TM gap above band 2 of a rectangular photonic crystal of round rods, with plane group p2gg

Light in the plane of an infinite crystal obeys −∇²E = (2πν)² εE, for the field perpendicular to the plane, where ν is 1 over the vacuum wavelength. The cell is spanned by perpendicular vectors of lengths 1 and 1.5. With centres in fractional coordinates, ε = 6 in discs of radius 0.13 centred at (0, 0) and (1/2, 1/2); ε = 6 in discs of radius 0.06 centred at (0.15, 1/4), (0.35, 3/4), (0.65, 1/4) and (0.85, 3/4); and ε = 1 elsewhere. Bound max ν₂(k) and min ν₃(k) over the Brillouin zone.

Bounds, including that on |k|, are rounded outwards (lower ones down, upper ones up). So are the percentages that bound gap/midgap, which come from the printed bounds on ν.

Wave vectors are listed in the reciprocal basis, so exp(2πi G·r) is periodic for integers G = (h, j), and |G|² = h² + (4/9)j². The discs fill f = 2×π×0.13²/1.5 ≈ 0.07079 and 4×π×0.06²/1.5 ≈ 0.03016 of the cell. So ε has mean 1.505 and Fourier coefficients 5 × Σ f F S, where F = 2J₁(x)/x at x = 2π|G| × radius, and S is the mean of exp(−2πi G·r) over the centres. These are the first few, with each entry calculated from unrounded values:

G | G² | x | F | S | coefficient
(0, 1) | 4/9 | 0.54, 0.25 | 0.963, 0.992 | 0, 0 | 0
(1, 0) | 1 | 0.82, 0.38 | 0.919, 0.982 | 0, 0 | 0
(1, 1) | 13/9 | 0.98, 0.45 | 0.884, 0.975 | 1, 0 | 0.313
(0, 2) | 16/9 | 1.09, 0.50 | 0.859, 0.969 | 1, −1 | 0.158
(1, 2) | 25/9 | 1.36, 0.63 | 0.786, 0.951 | 0, 0 | 0
(2, 0) | 4 | 1.63, 0.75 | 0.702, 0.931 | 1, −0.309 | 0.205
(0, 3) | 4 | 1.63, 0.75 | 0.702, 0.931 | 0, 0 | 0

Write [g] for a function's matrix in the kept plane waves. Ritz's method, with [ε], gives upper bounds. By Cauchy–Schwarz, multiplication by a positive g is at least the operator that is [1/g]⁻¹ on those waves and 0 on the rest. Apply that to g = c − ε, with a constant c > 6. The omitted waves then decouple and see ε = c. So replacing [ε] by c − [1/g]⁻¹ gives lower bounds, so long as each omitted wave has |k + G|² ≥ cν².

Symmetry and time reversal leave 1/4 of the zone, a quadrilateral with corners Γ = (0, 0), Y = (0, 1/2), X = (1/2, 0) and S = (1/2, 1/2). There |k| ≤ 0.601, so c = (least omitted |G| − 0.601)²/0.73², rounded down, serves up to ν = 0.73. Where a coarse search puts the edges:

waves | next G² | c | ν₂ at (1/4, 0) | ν₃ at S | time
15 | 4 | 3.67 | ≤ 0.493, no lower bound | ≤ 0.548, no lower bound | 4 ms
47 | 97/9 | 13.4 | [0.465, 0.481] | [0.524, 0.545] | 11 ms
133 | 256/9 | 42 | [0.4768, 0.4794] | [0.5404, 0.5431] | 47 ms
349 | 676/9 | 122 | [0.47865, 0.47910] | [0.54225, 0.54266] | 0.4 s

With 349 waves, the symmetry points and corners have:

k | vacuum ν² | ν₂ | ν₃
Γ | 0, 4/9 (×2) | [0.471, 0.472] | [0.564, 0.566]
Y | 1/9 (×2), 1 (×2) | [0.267, 0.269] | [0.682, 0.683]
X | 1/4 (×2), 25/36 (×4) | [0.388, 0.390] | [0.644, 0.645]
S | 13/36 (×4) | [0.425, 0.427] | [0.542, 0.543]

The quadratic form is convex in k. So on a triangle, the top Ritz value in the centre's two lowest states is greatest at a corner, and bounds ν₂ from above. Five triangles give ν₂ ≤ 0.5087:

corners | its ν there
Γ, Y, (1/4, 1/4) | 0.5087, 0.2834, 0.4327
Γ, (1/4, 0), (1/4, 1/4) | 0.4870, 0.4971, 0.4437
(1/4, 0), X, (1/4, 1/4) | 0.4912, 0.4536, 0.4809
(1/4, 1/4), Y, S | 0.4339, 0.2793, 0.4736
(1/4, 1/4), X, S | 0.4921, 0.4424, 0.4633

For ν₃, take the lower-bound form, replace it by its tangent in k at the centre, and add a large penalty, of rank two, on its own two lowest states there. The least eigenvalue is then at most ν₃², and concave in k, so it's least at a corner. Five triangles give ν₃ ≥ 0.4887:

corners | its ν there
Γ, Y, (1/4, 1/4) | 0.5168, 0.6638, 0.5884
Γ, X, (1/4, 1/4) | 0.5184, 0.5075, 0.5815
(1/4, 1/4), Y, (1/4, 1/2) | 0.5894, 0.6706, 0.6297
(1/4, 1/4), (1/4, 1/2), S | 0.5943, 0.6252, 0.4903
(1/4, 1/4), X, S | 0.5489, 0.5993, 0.4887

Now bisect the worst cell repeatedly, each half keeping its parent's bound if that is better.

triangles | max ν₂ ≤ | min ν₃ ≥ | gap/midgap ≥ | time
2 + 2 | 0.5484 | 0.4108 | not proved | 0.2 s
5 + 5 | 0.5087 | 0.4887 | not proved | 0.6 s
20 + 20 | 0.4853 | 0.5354 | 9.8% | 2.8 s
80 + 80 | 0.4794 | 0.5422 | 12.2% | 11 s

So 0.4794 < ν < 0.5422 has no TM mode. Conversely ν₂ ≥ 0.4787 at (7/32, 0) and ν₃ ≤ 0.54266 at S, which encloses both edges and limits the ratio to 12.6%. Before rounding, the cutoff's uncertainty in those two levels makes up 89% of the enclosures' combined width. Those two Ritz states hold 73% and 25% of their electric energy where ε = 6.

TE modes fill this gap: band 2 runs from below 0.312 at Y to above 0.598 at Γ.

With 147 waves and other sizes:

radius | max ν₂ | min ν₃
0.115, 0.045 | [0.504, 0.509] | [0.563, 0.567]
0.125, 0.055 | [0.485, 0.489] | [0.548, 0.552]
0.135, 0.065 | [0.467, 0.471] | [0.530, 0.534]
0.145, 0.075 | [0.450, 0.455] | [0.511, 0.515]

Raising ε anywhere lowers every frequency, so 0.509 < ν < 0.511 stays free of TM modes even if each radius errs independently by up to 0.015.